Bounds on ground-state correlations in the t–J model on a chain with four-rings, hexagons and four sites per cell at n = 7/8

Spin-½ electrons move on an infinite one-dimensional lattice with sites A, B, C and D in each cell, and the operators c are projected so that no site is doubly occupied. Each cell's bonds, with the far end's cell offset in brackets, are of three types:
  α: A–B, C–D
  β: A–C, B–D
  γ: B–D(1), C–A(1)
Each site has three bonds.

  H = Σ_bonds [−t T_ij + J(S_i·S_j − (1/4) n_i n_j)],

with T_ij = Σ_σ (c†_iσ c_jσ + h.c.), n_i = n_i↑ + n_i↓ and S_i the spin at i. Here t = 1 and J = 1. There are n = 7/8 electrons per site, or 7/2 per cell, and e is the ground-state energy per site. What can be proved about ⟨n(B0) n(D1)⟩ and ⟨T(B0,D1)⟩ and about other local means, in any ground state averaged over the translations and point symmetries of H? Sites are named by position, so B1 is site B of cell 1.

Bounds and proved ranges are rounded outwards (lower ends down, upper ends up), and a tiny safety margin can shift even round values. Percentages and ratios come from the printed numbers.

Averaging also over spin rotations changes none of the means bounded here. The state's expectation values (moments) have the given density, and obey four more kinds of constraint. Minimizing and maximizing a mean over all symmetric moments that do so is a semidefinite program, whose dual certifies the range.

Positivity: ⟨O†O⟩ ≥ 0 for every O on one bond, and for all linear combinations of the following. Operators are taken from windows: those of radius 0 to 5, counted in bonds, around the site A0 hold 1, 4, 9, 14, 18 and 22 sites. The largest supplies c_i. That of radius 2 supplies S_i; n_i; c†_i c_j; c_i c_j; ñ_i c_j; S_i c_j; S_i S_j. Here a pair i, j is a bond; ñ_i = n_i − 2/3. Adjoints and all spin components are included. These involve 713 moments and give e ≥ −1.086.

Energy: a ground state lies below every trial state. Uncorrelated sites, filled at random, have energy −147/512. A Fermi sea with one fixed spin direction on each site in a quadrupled cell (a net spin of 0.06 per site, densities that differ by up to 0.63 on equivalent sites) gives e ≤ −0.729. Matrix-product states of bond dimension 16, 40 and 100 give e ≤ −0.948, −0.951 and −0.952. Large domains of trial states with densities 3/4 and 1 give e ≤ −0.968. So the moments' energy is held below −0.968.

Stationarity: ⟨[H, O]⟩ = 0 for every number-conserving O. A search among O of low degree gave six independent equations with no new moments.

Stability: the state is a ground state of H − μN for some chemical potential μ, so ⟨O†[H − μN, O]⟩ ≥ 0. This is imposed for linear combinations of one-site operators from the window of radius 2. Since μ is unknown, they have to conserve N. For Hermitian O it is the sum rule ⟨[O, [H, O]]⟩ ≥ 0:
  O = n(B0) gives ⟨T(A0,B0)⟩ + ⟨T(B0,D0)⟩ + ⟨T(B0,D1)⟩ ≥ 0;
  O = Sᶻ(B0) gives 0.25⟨T(A0,B0)⟩ − (2/3)⟨S(A0)·S(B0)⟩ + 0.25⟨T(B0,D0)⟩ − (2/3)⟨S(B0)·S(D0)⟩ + 0.25⟨T(B0,D1)⟩ − (2/3)⟨S(B0)·S(D1)⟩ ≥ 0.

The table has the proved ranges as constraints are added, and then as some are weakened again.
constraints | ⟨n(B0) n(D1)⟩ | ⟨T(B0,D1)⟩ | seconds
single bonds and energy | 0.749 to 0.876 | −0.251 to 0.251 | <0.1
positivity and energy | 0.749 to 0.850 | −0.037 to 0.251 | 1
+ stationarity | 0.749 to 0.850 | −0.037 to 0.251 | 1
+ stability | 0.749 to 0.850 | −0.001 to 0.251 | 1
all four, with the mean-field ceiling −0.729 | 0.749 to 0.876 | −0.001 to 0.251 | 1
no energy ceiling | 0.749 to 0.876 | −0.001 to 0.251 | 1
no energy ceiling and no stability | 0.749 to 0.876 | −0.251 to 0.251 | 0.9
For ⟨n(B0) n(D1)⟩, stationarity leaves the range as it is. With no ceiling it is 1.3 times as wide. For ⟨T(B0,D1)⟩, stationarity leaves the range as it is, and stability then narrows it by 13%. The ceiling adds nothing. Without it stability cuts 50% of the range.

With all constraints, the proved ranges are these, beside uncertified values.
mean | bonds apart | proved range | best trial state | mean field
⟨T(B0,D1)⟩ | 1 | −0.001 to 0.251 | 0.195 | 0.137
⟨T(A0,B0)⟩ | 1 | −0.052 to 0.251 | 0.173 | 0.137
⟨T(A0,A1)⟩ | 2 | −0.326 to 0.319 | −0.005 | −0.023
⟨S(A0)·S(B0)⟩ | 1 | −0.559 to 0.064 | −0.323 | −0.162
⟨S(B0)·S(D1)⟩ | 1 | −0.560 to 0.013 | −0.174 | −0.162
⟨S(A0)·S(D0)⟩ | 2 | −0.220 to 0.250 | 0.123 | 0.141
⟨S(A0)·S(A1)⟩ | 2 | −0.272 to 0.250 | 0.073 | 0.141
⟨n(B0) n(D1)⟩ | 1 | 0.749 to 0.850 | 0.758 | 0.761
⟨n(A0) n(B0)⟩ | 1 | 0.749 to 0.854 | 0.773 | 0.761
⟨n(A0) n(D0)⟩ | 2 | 0.673 to 0.860 | 0.779 | 0.753
⟨n(A0) n(D1)⟩ | 2 | 0.674 to 0.856 | 0.771 | 0.778

The sign of the spin correlation is left open for ⟨S(A0)·S(B0)⟩, ⟨S(B0)·S(D1)⟩, ⟨S(A0)·S(D0)⟩ and ⟨S(A0)·S(A1)⟩. The ranges exclude none of the mean-field values. The energy itself is known to 17% of the 0.681 gained over the uncorrelated sites: −1.086 ≤ e ≤ −0.968.